Is there a gap in a chain of 4 species with biased exchange?

Each site of an infinite chain has the states |0⟩, |1⟩, |2⟩, |3⟩, and H = Σhᵢ, where hᵢ acts on 2 consecutive sites as P₁ + P₂ + P₃ + P₄ + P₅ + (1/2)P₆, with orthogonal projectors on
P₁: 3|01⟩ − |10⟩
P₂: 2|02⟩ − |20⟩
P₃: |03⟩ − 4|30⟩
P₄: |13⟩ − 4|31⟩
P₅: |23⟩ − 2|32⟩
P₆: the span of |11⟩, |22⟩, |33⟩
Bound Δ, the infimum of the positive spectrum over all finite defects and domain walls between zero-energy states.

All bounds are rounded outwards (lower ones down, upper ones up). The percentage width comes from the printed bounds, as does the percentage after “at least”, which is rounded down.

The moves conserve the counts N(1), N(2) and N(3). Up to period 3, the repeating patterns on which no term acts are 0 and 12.

Upper bounds. H maps a finite defect in such patterns only to other shapes and positions of it, and any positive level among these is at least Δ (z is the Bloch phase per step, tried at ±1). A search of hundreds of defects for low levels gave these examples:
- …000 3 000… only hops, in steps of 1. On it 17H = 17 − 4z − 4z⁻¹. At z = 1 this is 9/17.
- …000 1 000… only hops, in steps of 1. On it 10H = 10 − 3z − 3z⁻¹. At z = 1 this is 2/5.
- …000 2 000… only hops, in steps of 1. On it 5H = 5 − 2z − 2z⁻¹. At z = 1 this is 1/5.

On 3 sites, h₁+h₂ splits the strings on which it acts into connected classes. Those with the lowest nonzero levels are:
002 020 200: [[4,−2,0], [−2,5,−2], [0,−2,1]]/5, eigenvalues 0, 3/5, 7/5
011 101 110: [[14,−3,0], [−3,10,−3], [0,−3,6]]/10, characteristic polynomial (x − 1)(50x² − 100x + 33), eigenvalues (10 − √34)/10, 1, (10 + √34)/10
021 201 210: [[8,−4,0], [−4,11,−3], [0,−3,1]]/10, characteristic polynomial x(50x² − 100x + 41), eigenvalues 0, (10 − 3√2)/10, (10 + 3√2)/10
022 202 220 (and 2 more with this spectrum): [[13,−4,0], [−4,10,−4], [0,−4,7]]/10, characteristic polynomial (x − 1)(100x² − 200x + 59), eigenvalues (10 − √41)/10, 1, (10 + √41)/10
023 032 203 230 302 320: [[85,−34,−34,0,0,0], [−34,73,0,0,−20,0], [−34,0,22,−20,0,0], [0,0,−20,97,0,−34], [0,−20,0,0,148,−34], [0,0,0,−34,−34,85]]/85, eigenvalues 0, 3/5 (×2), 7/5 (×2), 2
033 303 330 (and 2 more with this spectrum): [[19,−8,0], [−8,34,−8], [0,−8,49]]/34, characteristic polynomial (x − 1)(1156x² − 2312x + 803), eigenvalues (34 − √353)/34, 1, (34 + √353)/34
112 (and 3 more with this spectrum): 1/2
213 231 321: [[5,−20,0], [−20,97,−34], [0,−34,68]]/85, characteristic polynomial x(85x² − 170x + 69), eigenvalues 0, (85 − 4√85)/85, (85 + 4√85)/85

A short certificate, checked exactly, is M = {h₁,h₂} + ΣᵢΣ_P aᵢ(P) g(P) Pᵢ ≥ 0, where h = Σg(P) P:
projector | g | a₁, a₂ | g − Σa
P₁, P₄ | 1 | 0.3, 0.58 | 0.12
P₂, P₃ | 1 | 0.4, 0.48 | 0.12
P₅ | 1 | 0.44, 0.44 | 0.12
P₆ | 1/2 | 0.19, 0.19 | 0.12
The anticommutators have total weight 1 at distance 1, as in H², and farther terms commute and have products ≥ 0. So the translates of M add up to at most H² − 0.12H, and Δ ≥ 0.12.

Lower bounds. Let εₘ be the least nonzero level of m consecutive terms with open ends. Terms more than 1 apart commute, so their products are ≥ 0, and ‖h‖ ≤ 1. Squaring the block and adding its translates, as Knabe did, then gives Δ ≥ (mεₘ − 1)/(m − 1). Gosset and Mozgunov's weights j(m + 1 − j) on the terms give (35/32)(ε₅ − 1/7) at m = 5. More flexibly, a semidefinite program makes Σᵢⱼhᵢhⱼ/(m − |i − j|) − γΣhᵢ/m + Y⊗1 − 1⊗Y ≥ 0 on the block, where Y acts on the excited states of m − 1 terms, within each class of strings that they connect. Over all translates Y cancels and only distant products are missing, so H² ≥ γH and Δ ≥ γ.
m | largest matrix | εₘ ≥ | in the class of | Knabe | Gosset–Mozgunov | unknowns in Y | γ | seconds
2 | 6 | 0.3596 | 022 | none | none | 8 | 0.199999 | 0.07
3 | 12 | 0.3014 | 0022 | none | 0.00194 | – | not run | 0.05
4 | 30 | 0.2711 | 00022 | 0.0281 | 0.0846 | – | not run | 0.1
5 | 90 | 0.2532 | 000022 | 0.0665 | 0.120 | – | not run | 0.4

What mattered at m = 2. Each version of that inequality is limited by a worst block state (uncertified), whose products at distance 0, 1, … add up to about the best γ, in units of its energy.
version | % of its energy in the leading parts of h | products by distance | γ
Y = 0 | P₆: 75, P₅: 17, P₂: 8 | 0.624, −0.503 | 0.121
full | P₂: 100 | 1.000, −0.800 | 0.199999

So 0.199999 ≤ Δ ≤ 1/5, a width of under 0.001% of the upper bound. The level ε₅ exceeds Δ by at least 26%.